Fermions at fillings 1/3, 1/2 and 3/5 of the lowest Landau level, with V₃ = 1 and V₅ = 1

Spin-polarized fermions on the infinite plane are confined to the lowest Landau level, with ν particles per flux quantum. A pair with relative angular momentum m costs Vₘ, with V₃ = 1 and V₅ = 1, and all others zero. We bound e, the least energy per particle, in this projected model.

Bounds are rounded outwards: lower ones down, and upper ones (the trial states' energies) up. Gaps and percentages come from the printed numbers.

The guiding centres Rⱼ have a structure factor s = ⟨|Σⱼ exp(ik·Rⱼ)|²⟩/N ≥ 0, averaged over angles and without the mean density's peak. Write x = k² and [f] = ∫s f exp(−x/2) dx. A particle has on average aₘ = 2ν − 2(−1)ᵐ + [Lₘ] ≥ 0 partners of relative angular momentum m, with Laguerre's Lₘ(x). The statistics make aₘ = 0 for even m. Pairs of holes can't be negative in number either, so aₘ ≥ 8 − 4/ν for odd m. With U = L₃ + L₅ = 2 − 8x + (13/2)x² − (11/6)x³ + (5/24)x⁴ − (1/120)x⁵, e = ½ΣVₘaₘ = 2ν + 2 + [U]/2. Since s ≥ 0, any W ≤ U has [W] ≤ [U]. A certificate is a W whose moment the constraints bound from below. Interval arithmetic proves each inequality for all x > 0.

Those are the pair constraints. For three-fermion operators O, ⟨O†O + OO†⟩ ≥ 0 gives matrix conditions on the same unknowns. T2 is for a pair with odd m and a hole with angular momentum j about it, up to some m + j. Its diagonal is aₘ/4 + [ψ] ≥ 1, where ψ = 2(i!/(i + l)!) xˡ Lᵢ⁽ˡ⁾(x)² exp(−x/2), i = min(m, j) and l = |m − j|. T1 is for three particles, up to some total angular momentum, and starts with 3a₁ + a₃ ≥ 16 − 16/(3ν).

ν = 1/3. No short certificate was found that gains much.

ν = 1/2. Use T2 for m = 1 and j = 1, with ψ = 2(1 − x)² exp(−x/2). The optimum with pair constraints alone violates it, with a₁/4 + [ψ] = 0.802.
W = −1.83L₀ + 0.56L₁ − 0.81L₂ − 0.8L₄ + 0.57L₅ − 0.18L₆ + 2.24ψ = −2.49 + 2.49x − 2.61x²/2 + 1.1x³/6 − 0.65x⁴/24 + 0.51x⁵/120 − 0.18x⁶/720 + 2.24ψ ≤ U

x | 0.5 | 1.1 | 2 | 4 | 6.7 | 10 | 15
U | −0.591 | −1.084 | 0.400 | 1.467 | −3.909 | −11.33 | −624
W | −0.678 | −1.093 | 0.071 | 0.175 | −3.952 | −18.14 | −631

So [W] = −7.26 + 4.98ν + 0.57a₅ + 2.24(a₁/4 + [ψ] − 1), and e ≥ 3 − 2.385 = 0.615.

ν = 3/5. Take W = U.

So [W] = −56/15 + (a₃ − 4/3) + (a₅ − 4/3), and e ≥ 3.2 − 28/15 = 4/3.

Upper bounds come from Hartree–Fock states. Uniform occupation gives 2νΣVₘ, and each density wave adds its direct energy less its exchange. Laughlin's 1/p state has aₘ = 0 for m < p, so its energy is at most the largest that the constraints then allow. Each crystal starts as named and is iterated towards self-consistency, which changes its pattern where marked. Two crystals that converged poorly are left out.

State | ν = 1/3 | ν = 1/2 | ν = 3/5
uniform occupation | 1.334 | 2.000 | 2.400
stripes | 0.717 (period 6.6) | 1.386 (period 7) | 1.958 (period 6.8)
triangular Wigner crystal | 1.522 (relaxed to another pattern) | 2.281 | –
triangular crystal of 2-particle bubbles | 0.728 | – | 2.178 (of holes)
triangular crystal of 3-particle bubbles | 0.527 | 1.614 | 1.957 (of holes)
Laughlin fluid | 2.706 (1/3) | – | –
domains of Laughlin's 1/3 and 2/3 | – | 3.137 | 3.281

Optimized lower bounds follow, first from the pair constraints up to a given m, and last with one group of them left out.

Constraints | ν = 1/3 | ν = 1/2 | ν = 3/5 | Time
m ≤ 5 | 0 | 0 | 1.333 | 0.01 s
m ≤ 7 | 0 | 0.385 | 1.333 | 0.03 s
m ≤ 11 | 0 | 0.417 | 1.333 | 0.06 s
m ≤ 15 | 0 | 0.424 | 1.333 | 0.07 s
m ≤ 19 | 0 | 0.425 | 1.333 | 0.09 s
pairs and T1 to 15 | 0 | 0.833 | 1.457 | 0.2 s
pairs and T2 to 4 | 0 | 0.635 | 1.480 | 0.1 s
pairs and T2 to 10 | 0.079 | 0.891 | 1.551 | 0.3 s
pairs and T1 to 15 and T2 to 16 | 0.091 | 1.022 | 1.617 | 1.5 s
m ≤ 19 without aₘ ≥ 0 | −0.896 | 0.328 | 1.333 | –
m ≤ 19 without hole pairs | – | – | 1.062 | –

With gaps relative to the best trial energy:
At ν = 1/3, 0.091 ≤ e ≤ 0.527 (83%); T1 and T2 close 17% of the gap that pairs leave.
At ν = 1/2, 1.022 ≤ e ≤ 1.386 (26%); T1 and T2 close 62% of the gap that pairs leave.
At ν = 3/5, 1.617 ≤ e ≤ 1.957 (17%); T1 and T2 close 46% of the gap that pairs leave.

The first amplitudes at the relaxations' optima are uncertified, and 0 means under 0.0005. They're left out for ν = 1/3.

m | 1 | 3 | 5 | 7
ν = 1/2: aₘ with pair constraints | 2.26 | 0.85 | 0 | 4.90
with T1 and T2 | 2.04 | 1.30 | 0.75 | 3.41
in the best trial state | 2.18 | 1.40 | 1.37 | 1.68
ν = 3/5: aₘ with pair constraints | 2.76 | 1.33 | 1.33 | 3.34
with T1 and T2 | 2.43 | 1.83 | 1.40 | 3.55
in the best trial state | 2.36 | 1.91 | 2.00 | 2.33